Freezing one spin at a time: a lower bound for a C₁₂H₁₂ non-Kekulé diradical with one pentagon in the Hubbard model

The molecule is C₁₂H₁₂, with the SMILES [CH2]C(=C)C1=CC(=CC=C)C([CH2])=C1. Its 12 carbons, numbered in that order, have one π orbital each, and the 12 bonds are 1–2–3, 4–5–6–7–8–9, 10–11, 2–4, 4–12, 6–10 and 10–12. The Hamiltonian is H = −t Σ hᵢⱼ + U Σ nᵢ↑nᵢ↓, where hᵢⱼ = Σσ (c†ᵢσ cⱼσ + h.c.) hops along a bond. Here t = 1 and U = 6, so energies are in units of t.

We bound E₀, the lowest energy of this finite lattice model with 12 π electrons, from below using only 12×12 matrices.

Bounds are rounded outwards (lower ones down, upper ones up), unless marked “about”. Gaps and percentages come from the printed numbers.

The Hückel levels are −2.349, −1.764, −1.414, −0.888, −0.694, 0 (twice), 0.396, 1.145, 1.414, 2.061 and 2.093, so 12 free electrons leave an open shell, with two in the two orbitals at 0. Minimizing the one-body part and the interaction separately gives about −14.22. From above, the best determinant found, which breaks spin symmetry with |n↑ − n↓| up to 0.95, gives −3.590 and a Lanczos vector of spin 0 over 853,776 determinants gives E₀ ≤ −4.802, a correlation energy of 1.212.

Every multiplet has a state with six electrons of each spin. Write H = H↑ + H↓, where H↑ has the up spins' one-body terms and half of the interaction. The down electrons don't move in H↑ (a Falicov–Kimball model), so its minimum is found by freezing them on six atoms, raising those by 3, and filling the lowest six levels. H↓ has the same minimum. There are 924 patterns, in 672 symmetry classes, and all were bounded in interval arithmetic in 0.05 s. These are the lowest eight and the highest two. A bond is cut if just one of its ends holds a frozen electron.

frozen on | equivalent patterns | bonds cut | moving electrons there | energy ≥
{2, 5, 7, 9, 11, 12} | 1 | 11 | 0.68 | −2.9737
{1, 3, 4, 6, 8, 10} | 1 | 11 | 0.67 | −2.9424
{1, 3, 4, 6, 8, 11} | 1 | 11 | 0.67 | −2.9399
{1, 3, 4, 7, 9, 10} | 1 | 11 | 0.66 | −2.9321
{2, 5, 7, 9, 10, 12} | 1 | 11 | 0.65 | −2.9069
{2, 5, 6, 8, 11, 12} | 1 | 11 | 0.64 | −2.8986
{2, 5, 7, 8, 11, 12} | 1 | 10 | 0.68 | −2.7910
{2, 6, 7, 9, 11, 12} | 1 | 10 | 0.68 | −2.7812
{4, 5, 6, 10, 11, 12} | 1 | 2 | 0.97 | −1.2124
{1, 2, 3, 7, 8, 9} | 1 | 2 | 1.11 | −1.1828

With {2, 5, 7, 9, 11, 12} frozen, the filled levels are −1.573, −0.908, −0.562, −0.252, 0 and 0.321, and the next is 3.000. No pattern cuts more than its 11 bonds. Before rounding, the filled levels add up to the table's first energy, so E₀ ≥ 2×(−2.9737) = −5.9474. That closes 88% of the distance from −14.22 to the upper bound and leaves 95% of the correlation energy.

Nothing yet makes the frozen and the moving electrons share one density, as the two spins do at Sᶻ = 0 in any multiplet. Adding Σ wᵢ(nᵢ↑ − nᵢ↓) to H↑ and subtracting it from H↓ leaves H unchanged, and keeps the halves mirror images. A moving electron now pays wᵢ and a frozen one −wᵢ. The table gives mean densities per spin and atom for the pattern above, each rounded on its own, and tuned values of w, with w₁ = 0.

equivalent atoms | frozen | moving | trial state | w
1, 3 | 0 | 0.94 | 0.50 | 0
2 | 1 | 0.16 | 0.50 | −0.03
4 | 0 | 0.85 | 0.50 | −0.03
5 | 1 | 0.13 | 0.50 | 0.03
6 | 0 | 0.86 | 0.50 | −0.08
7 | 1 | 0.12 | 0.50 | −0.11
8 | 0 | 0.87 | 0.50 | −0.11
9 | 1 | 0.07 | 0.50 | −0.11
10 | 0 | 0.85 | 0.50 | −0.1
11 | 1 | 0.08 | 0.50 | −0.13
12 | 1 | 0.13 | 0.50 | 0.03

lowest patterns now | bonds cut | filled levels' sum ≥ | Σw over the pattern | energy ≥
{2, 5, 7, 9, 11, 12} | 11 | −3.2787 | −0.32 | −2.9587
{2, 5, 7, 9, 10, 12} | 11 | −3.2475 | −0.29 | −2.9575
{1, 3, 4, 6, 8, 10} | 11 | −3.2755 | −0.32 | −2.9555
{1, 3, 4, 5, 8, 10} | 10 | −3.1593 | −0.21 | −2.9493
{2, 5, 6, 8, 11, 12} | 11 | −3.2374 | −0.29 | −2.9474
{1, 3, 4, 6, 8, 12} | 10 | −3.1372 | −0.19 | −2.9472

So E₀ ≥ 2×(−2.9587) = −5.9174, and the gap shrinks by 3%, to 92% of the correlation energy. For other U and electron numbers N the same steps give:

U | N | a lowest pattern at w = 0 | bonds cut | E₀ ≥ | with tuned w | E₀ ≤ (determinant)
−4 | 12 | {1, 3, 4, 6, 8, 10} | 11 | −31.639 | −31.579 | −29.267
0.5 | 12 | {2, 5, 7, 9, 11, 12} | 11 | −13.060 | −13.029 | −12.808
2 | 12 | {2, 5, 7, 9, 11, 12} | 11 | −10.231 | −10.140 | −8.794
4 | 12 | {2, 5, 7, 9, 11, 12} | 11 | −7.639 | −7.594 | −5.233
8 | 12 | {2, 5, 7, 9, 11, 12} | 11 | −4.810 | −4.795 | −2.718
16 | 12 | {2, 5, 7, 9, 11, 12} | 11 | −2.643 | −2.643 | −1.370
6 | 10 | {1, 3, 7, 9, 11} | 6 | −9.669 | −8.419 | −5.740
6 | 14 | {2, 4, 6, 8, 10, 11, 12} | 7 | 2.777 | 3.602 | 6.246